Particular solutions in a convex pentagon

The vertices are A(0, 0), B(2, 0), C(2, 2), D(1, 2) and E(0, 1), anticlockwise. Enclose the lowest eigenvalues of the continuum −∇² with hard walls.

Bounds are rounded outwards (lower ones down, upper ones up), and the relative error ε is rounded up.

In polar coordinates about a corner, with θ = 0 on the next side and continuous across the polygon, write [ν] = J_ν(2.4r) sin νθ. If ν is a multiple of 180°/angle, this vanishes on both adjacent sides. The sum u of the terms below solves −∇²u = 2.4²u exactly, and is fitted to be small on the walls. Every fit starts from an accurate finite-element estimate of the level.

corner | angle | terms | r, θ at (1, 0.8) | value there
A | 90° | −2.19[2] − 4.53[6] | 1.281, 38.7° | −0.9931
B | 90° | −2.05[2] + 0.04[4] | 1.281, 51.3° | −0.9753
C | 90° | 2.83[2] + 0.16[4] | 1.562, 50.2° | 1.1535
D | 135° | 1.67[4/3] + 0.4[8/3] + 2.67[4] + 0.07[16/3] | 1.200, 45.0° | 0.8099
E | 135° | 1.44[4/3] − 0.06[8/3] − 5.15[4] + 0.03[16/3] | 1.020, 78.7° | 1.0046

side | u at its midpoint, corner by corner | proved bound on its size along the side
AB | −0.2338 − 0.1537 + 0.3907 = 0.0032 | 0.0051
BC | −0.1397 + 0.3348 − 0.2013 = −0.0062 | 0.0065
CD | 1.24444 − 0.04951 − 1.19419 = 0.00074 | 0.0016
DE | −0.7006 − 0.0311 + 0.7352 = 0.0035 | 0.0056
EA | −0.0753 − 0.6291 + 0.7040 = −0.0004 | 0.0054

On the disc of radius 0.8 about (1, 0.8), the angular mean of u is 0.9996 J₀(2.4r), whose square integrates to 0.9996²π×0.8²(J₀² + J₁²), with J₀ = 0.2702 and J₁ = 0.5806 at the rim. So ‖u‖ ≥ 0.907. Then ε = (wall maximum)√area/‖u‖ ≤ 0.0065√3.5/0.907 ≤ 0.014, and Moler–Payne puts a level between 2.4²/(1 ± ε), in [5.68, 5.85]. It is λ₁, since finite elements prove λ₂ ≥ 12.6. Longer sums, with the wavenumber refitted, give:

terms | relative error ε | lower | upper | time
16 | 0.0064 | 5.723 | 5.798 | 0.1 s
24 | 4.8×10⁻⁵ | 5.76079 | 5.76136 | 0.1 s
32 | 2.7×10⁻⁶ | 5.761056 | 5.761088 | 0.1 s
40 | 3.1×10⁻⁷ | 5.7610704 | 5.7610741 | 0.2 s

With one corner left out and all 32 terms placed at the others, ε is 0.013 without D (ν = 4/3), 0.013 without E (ν = 4/3), 3.1×10⁻⁵ without B (ν = 2), 2.1×10⁻⁶ without A (ν = 2) and 2.1×10⁻⁶ without C (ν = 2).

Higher levels are enclosed in the same way, and numbered by finite-element bounds on their neighbours.

level | the one before ≤ | the next ≥ | ε, 40 terms | enclosure
2 | 5.77 | 15.3 | 5.5×10⁻⁷ | 12.754112 to 12.754127
3 | 12.8 | 22.3 | 1.3×10⁻⁶ | 15.438657 to 15.438698
4 | 15.5 | 26.4 | 5.4×10⁻⁷ | 22.594621 to 22.594647